Lower bounds from smaller clusters, for charges (−1, +4, −1, −1) of masses (5, 3, 3, 1) in a plane

Four point charges move in a continuous plane, with H = Σ pᵢ²/2mᵢ + Σᵢ<ⱼ qᵢqⱼ/rᵢⱼ and ħ = 1. Particles 1 to 4 have charges −1, +4, −1, −1 and masses 5, 3, 3, 1. E is the bottom of the spectrum, at zero total momentum. Labels such as 12 name groups of particles. Bound E by splitting H.

Bounds are rounded outwards (lower ones down, upper ones up). Gaps, and percentages of them, come from the printed numbers.

If H is split into pieces, E is at least the sum of their ground energies. An attraction −g/r with kinetic energy νk²/2, where the momentum k is conjugate to the separation, has the ground energy −2g²/ν. An isolated pair has ν = 1/mᵢ + 1/mⱼ:
attracting pairs | g | ν | energy alone
12 | 4 | 8/15 | −60
23 | 4 | 2/3 | −48
24 | 4 | 4/3 | −24

Drop the repulsions (13, 14, 34) and divide each particle's kinetic energy equally among its attractions. Rounded down, the pairs get ν₁₂ = 0.3111; ν₂₃ = 4/9; ν₂₄ = 10/9, so E ≥ −2[16/0.3111 + 16/(4/9) + 16/(10/9)] ≥ −203.67. Better, particle 2 gives 0.7 to 12 and 0.3 to 23. Then ν₁₂ = ν₂₃ = 13/30; ν₂₄ = 1, and E ≥ −2[2 × 16/(13/30) + 16/1] ≥ −179.70.

At zero total momentum p₁ can be eliminated, and any combination Σcₙpₙ with cⱼ − cᵢ = 1 (and c₁ = 0) is conjugate to the separation of i and j. A semidefinite program picks
k₁₂ = p₂ + 0.63p₃ + 0.58p₄, ν₁₂ = 0.487
k₂₃ = −0.25p₂ + 0.75p₃ + 0.04p₄, ν₂₃ = 0.591
k₂₄ = −0.07p₂ + 0.93p₄, ν₂₄ = 1.19
To three decimals, Σνk² is 0.53p₂² + 0.526p₃² + 1.194p₄² + 0.392p₂·p₃ + 0.398p₂·p₄ + 0.391p₃·p₄, and twice the kinetic energy is 0.533p₂² + 0.533p₃² + 1.2p₄² + 0.4p₂·p₃ + 0.4p₂·p₄ + 0.4p₃·p₄. Unrounded, the latter minus the former is positive semidefinite. So E ≥ −2[16/0.487 + 16/0.591 + 16/1.19] ≥ −146.75.

A triple can also keep part of a repulsion. Each takes a positive part of the kinetic form, which fixes its three ν (rounded here, with their shares of the isolated values; the rest of each is spent in triples that lack that pair). Its energy is at least inf (hφ)/φ for its Hamiltonian h and any φ > 0 (Barta). Here log φ is a polynomial of 255 terms in compactified distances, and Bernstein expansions verify the infimum. With optimized shares:
123: potential −3.2/r₁₂ − 3.04/r₂₃ + 1/r₁₃, with ν₁₂ = 0.4258 (80%), ν₂₃ = 0.5052 (76%), ν₁₃ = 0.3691 (69%). Its pair 12 alone would have −48.10, and the triple is above −73.689.
124: potential −0.8/r₁₂ − 1.96/r₂₄ + 1/r₁₄, with ν₁₂ = 0.1029 (19%), ν₂₄ = 0.5996 (45%), ν₁₄ = 0.4451 (37%). Its pair 24 alone would have −12.81, and the triple is above −16.941.
234: potential −0.96/r₂₃ − 2.04/r₂₄ + 1/r₃₄, with ν₂₃ = 0.1542 (23%), ν₂₄ = 0.6614 (50%), ν₃₄ = 0.5480 (41%). Its pair 24 alone would have −12.58, and the triple is above −16.774.
So E ≥ −73.689 − 16.941 − 16.774 ≥ −107.41.

From above, 200 correlated Gaussians give E ≤ −105.88, in ball arithmetic. Relative to that energy:
pieces | E ≥ | gap | seconds
pairs, equal shares | −203.67 | 92% | –
pairs, tuned shares | −179.70 | 70% | –
pairs, mixed momenta | −146.75 | 39% | 0.02
triples | −107.41 | 1.4% | 76
Thus −107.41 ≤ E ≤ −105.88, from the row for triples. Triples close 96% of the gap that pairs leave.

The rest is uncertified. The triples' own trial energies add up to −106.81, so up to about 39% of their gap comes from bounding them, and the rest from the splitting. With the repulsions dropped, the best triples would give about −143. In the Gaussian state the repulsion is 16.1 (13), 7.39 (14) and 6.90 (34), or 74% of the pairs' gap of 40.87. Each triple's mean in that state exceeds its bound. The last column is the loss, relative to |E|, of the best splitting without that triple and its copies.
triple | mean | excess, over all copies | loss without it
123 | −73.162 | 0.527 | 18%
124 | −16.449 | 0.492 | 8.1%
234 | −16.270 | 0.504 | 7.3%

The relaxations' optimal ⟨1/r⟩, beside the Gaussian state's:
pairs | coupling | pairs' optimum | triples' optimum | Gaussians
12 | −4 | 32.9 | 29 | 29.4
13 | +1 | dropped | 16 | 16.1
14 | +1 | dropped | 7.2 | 7.39
23 | −4 | 27.1 | 23 | 22.7
24 | −4 | 13.4 | 8.9 | 8.42
34 | +1 | dropped | 6.6 | 6.90